Ground-state phase diagram of the Ising model on the fcc lattice

The infinite fcc lattice consists of the integer points (x, y, z) with x + y + z even, with metric R² = x² + y² + z². Each site has a spin σ = ±1, and H = Σ J σᵢσⱼ + Σ Y σᵢσⱼσₖσₗ, counting each pair once, with couplings labelled by symmetry class. Y acts on every image of the tetrahedron (0,0,0), (2,0,0), (1,1,0), (1,0,1) (12 per site).

class | R² | example | pairs per site
1 | 2 | (0,0,0) to (1,1,0) | 6
2 | 4 | (0,0,0) to (2,0,0) | 3

Bound the ground-state energy per site, E₀, for all real J₁, J₂ and Y.

With spatial averages C = ⟨σᵢσⱼ⟩ and U = ⟨σᵢσⱼσₖσₗ⟩, the energy per site is E = 6J₁C₁ + 3J₂C₂ + 12YU. An inequality that holds in every state of a small cluster can be averaged over all the cluster's symmetry images. That makes it a linear constraint on these moments in any configuration, periodic or not. Below, a, b, c, … are the values on a cluster's sites, in order, and brackets give the classes of their pairs.

On the tetrahedron a (0,0,0), b (2,0,0), c (1,1,0), d (1,0,1), add these lines, whose means follow the arrows:
  −cd → −C₁
  −ab → −C₂
  abcd → U
Over 2⁴ states the least sum is −1, so L₁ = 1 − C₁ − C₂ + U ≥ 0.
On the sites of L₁, add:
  cd → C₁
  −ab → −C₂
  −abcd → −U
Over 2⁴ states the least sum is −1, so L₂ = 1 + C₁ − C₂ − U ≥ 0.
On the tetrahedron a (0,0,0), b (2,0,0), c (1,1,0), d (1,0,1) [ac, ad, bc, bd, cd in class 1; ab in 2; abcd in U], ⟨(1−a)(1−b)(1+c)(1+d) + (1+a)(1+b)(1−c)(1−d)⟩ = 2 − 6C₁ + 2C₂ + 2U, so L₃ = 1 − 3C₁ + C₂ + U ≥ 0.
On the sites of L₃, ⟨(1−a)(1−b)(1−c)(1−d) + (1+a)(1+b)(1+c)(1+d)⟩ = 2 + 10C₁ + 2C₂ + 2U, so L₄ = 1 + 5C₁ + C₂ + U ≥ 0.
On a (1,−1,0), b (0,0,0), c (2,0,0), d (1,1,0), e (1,0,1), add:
  2(ab + ac + bd + cd) − (ae + be + ce + de) → 4C₁
  2(ad + bc) → 4C₂
  −3(abce + abde + acde + bcde) → −12U
Over 2⁵ states the least sum is −4, so L₅ = 1 + C₁ + C₂ − 3U ≥ 0.
On the regular octahedron a (1,0,−1), b (1,−1,0), c (0,0,0), d (2,0,0), e (1,1,0), f (1,0,1), add:
  ab + ac + ad + ae + bc + bd + bf + ce + cf + de + df + ef → 12C₁
  4(af + be + cd) → 12C₂
  5(abcd + abce + abcf + abde + abdf + acde + acef + adef + bcdf + bcef + bdef + cdef) → 60U
Over 2⁶ states the least sum is −12, so L₆ = 1 + C₁ + C₂ + 5U ≥ 0.

These enclose a polytope with 5 vertices. As E is linear, its least value at a vertex bounds E₀ from below.

vertex | k with Lₖ = 0 | C₁ | C₂ | U | E
I | 1, 2, 3, 5 | 1 | 1 | 1 | 6J₁ + 3J₂ + 12Y
II | 3, 4, 5, 6 | 0 | −1 | 0 | −3J₂
III | 1, 2, 4, 6 | −1/3 | 1 | −1/3 | 3J₂ − 2J₁ − 4Y
IV | 1, 3, 6 | 1/3 | 1/3 | −1/3 | 2J₁ + J₂ − 4Y
V | 2, 4, 5 | −1/3 | 1/3 | 1/3 | J₂ + 4Y − 2J₁

Periodic structures realize these:
I: σ = +1 everywhere.
II: σ = −1 only where x + y − z ≡ 0 mod 4 (2-site cell, L1₁ order).
III: σ = −1 only where y ≡ 0 mod 2 (2-site cell, L1₀ order).
IV: σ = −1 only where z ≡ 0, 1 mod 4 (4-site cell).
V: σ = −1 only where 2x + z ≡ 0, 1 mod 4 (4-site cell, chalcopyrite-like order).

As all 5 are realized, the bound is always exact. A realized vertex is a ground state wherever no adjacent vertex (in brackets) is lower:
I: J₁ + J₂ + 2Y ≤ 0 (II), J₁ + 2Y ≤ 0 (III), 2J₁ + J₂ + 8Y ≤ 0 (IV), 4J₁ + J₂ + 4Y ≤ 0 (V).
II: J₁ + J₂ + 2Y ≥ 0 (I), 3J₂ ≥ J₁ + 2Y (III), J₁ + 2J₂ ≥ 2Y (IV), 2J₂ + 2Y ≥ J₁ (V).
III: J₁ + 2Y ≥ 0 (I), J₁ + 2Y ≥ 3J₂ (II), 2J₁ ≥ J₂ (IV), 4Y ≥ J₂ (V).
IV: 2J₁ + J₂ + 8Y ≥ 0 (I), 2Y ≥ J₁ + 2J₂ (II), J₂ ≥ 2J₁ (III).
V: 4J₁ + J₂ + 4Y ≥ 0 (I), J₁ ≥ 2J₂ + 2Y (II), J₂ ≥ 4Y (III).

The last table starts from the box in which each moment has its own range, and admits the Lₖ by cluster size. It counts the region's vertices and those that a structure realizes. The searches whose results were kept took 0.2 s, with candidate clusters and inequalities already listed.

inequalities | vertices | realized | relative volume
none | 8 | 1 | 13.5
up to 4 sites | 7 | 3 | 2.35
up to 5 sites | 5 | 4 | 1.25
up to 6 sites | 5 | 5 | 1.00